The Neumann gap of a polyomino of 21 squares

· · · A · · ·
· · · B · · ·
· C D E · F G
H I J K L M ·
N O P Q R · ·
· S T · · · ·
· · U · · · ·

With ∂ψ/∂n = 0 on the boundary of these 21 unit squares, the continuum −∇² has λ₁ = 0. Bound λ₂. Where does the comparison with a graph lose?

Bounds are rounded outwards (lower ones down, upper ones up). Widths come from the printed bounds.

Let m be the mean of ψ on a square. Over adjacent pairs, Σ(m − m′)² ≤ ∫|∇ψ|², and the variance within the squares is at most ∫|∇ψ|²/π². Adding the variances between and within them gives 1/λ₂ ≤ 1/a + 1/π², where a is the gap of the squares' graph Laplacian.

Dropping CI, EK, NO, OP, PQ, QR and ST leaves a tree. Join every pair of squares by its path. By Cauchy–Schwarz, 21/a is at most the largest total length of the paths through one link.

link | smaller side | sizes | each side's summed distances to it | total length
JK | FGKLMQR | 7, 14 | 13, 29 | 7×14 + 14×13 + 7×29 = 483
KL | FGLMR | 5, 16 | 7, 44 | 5×16 + 16×7 + 5×44 = 412
DJ | ABCDE | 5, 16 | 7, 37 | 5×16 + 16×7 + 5×37 = 377
IJ | HINOS | 5, 16 | 6, 38 | 5×16 + 16×6 + 5×38 = 366
LM | FGM | 3, 18 | 3, 61 | 3×18 + 18×3 + 3×61 = 291
DE | ABE | 3, 18 | 3, 54 | 3×18 + 18×3 + 3×54 = 270
JP | PTU | 3, 18 | 3, 43 | 3×18 + 18×3 + 3×43 = 237
FM | FG | 2, 19 | 1, 79 | 2×19 + 19×1 + 2×79 = 215
BE | AB | 2, 19 | 1, 72 | 2×19 + 19×1 + 2×72 = 201
PT | TU | 2, 19 | 1, 61 | 2×19 + 19×1 + 2×61 = 179
HI | HN | 2, 19 | 1, 57 | 2×19 + 19×1 + 2×57 = 171
IO | OS | 2, 19 | 1, 57 | 2×19 + 19×1 + 2×57 = 171
FG | G | 1, 20 | 0, 98 | 20 + 98 = 118
AB | A | 1, 20 | 0, 91 | 20 + 91 = 111
TU | U | 1, 20 | 0, 80 | 20 + 80 = 100
HN | N | 1, 20 | 0, 76 | 20 + 76 = 96
OS | S | 1, 20 | 0, 76 | 20 + 76 = 96
LR | R | 1, 20 | 0, 66 | 20 + 66 = 86
CD | C | 1, 20 | 0, 59 | 20 + 59 = 79
KQ | Q | 1, 20 | 0, 55 | 20 + 55 = 75

So a ≥ 1/23 and λ₂ ≥ 0.0432. The full Laplacian has the diagonal (1, 2, 2, 3, 3, 2, 1, 2, 4, 4, 4, 3, 2, 2, 4, 4, 3, 2, 2, 3, 1). With 0.139 taken off it, the pivots are 0.861, 0.700, 1.86, 2.32, 1.00, 1.86, 0.324, 1.86, 2.61, 2.57, 1.91, 2.34, 0.0036, 0.529, −10.5, 9.18, 5.93, 3.91, 1.21, 1.20, 0.026. Only O's is negative, so a > 0.139 and λ₂ ≥ 0.137. From above, try a bilinear ψ with these corner values:

 ·  ·  · −3 −3  ·  ·  ·
 ·  ·  · −3 −3  ·  ·  ·
 · −5 −4 −2 −2 19 20 21
−7 −6 −4 −2  3 14 18 21
−7 −7 −5 −1  4  9 15  ·
−8 −7 −6 −3  4  6  ·  ·
 · −7 −7 −7  ·  ·  ·  ·
 ·  · −8 −8  ·  ·  ·  ·

Summed from A to U, ∫|∇ψ|² = (0 + 6 + 16 + 24 + 100 + 120 + 34 + 4 + 30 + 58 + 156 + 444 + 250 + 4 + 16 + 88 + 226 + 96 + 4 + 60 + 6)/6 = 871/3, ∫ψ² = (324 + 228 + 820 + 336 + 64 + 11400 + 14416 + 1642 + 1104 + 352 + 114 + 2238 + 7180 + 1894 + 1414 + 550 + 148 + 1236 + 1642 + 1218 + 2028)/36 = 12587/9 and ∫ψ = 1/2. Without its mean, ψ gives λ₂ ≤ 0.208. On triangles of diameter h, Crouzeix–Raviart elements with Liu's correction, and conforming linear ones, give these lower and upper bounds:

h | edges | lower | upper | width/upper | time
1 | 141 | 0.159 | 0.210 | 24% | 9 ms
1/2 | 534 | 0.172 | 0.192 | 10% | 20 ms
1/4 | 2076 | 0.1776 | 0.1855 | 4.3% | 40 ms
1/8 | 8184 | 0.1798 | 0.1830 | 1.7% | 0.3 s (also bounding λ₃ to λ₆)

Test each step on an accurate normalized trial state, of energy 0.1814 (uncertified). Its Σ(m − m′)² is 0.143, which is 79% of that energy. Its means carry 98.7% of the norm, and their Rayleigh quotient on the graph is 0.145, against a ≈ 0.140. The largest jumps in m are 0.19 at LM, 0.17 at KL, 0.11 at FM and 0.11 at QR.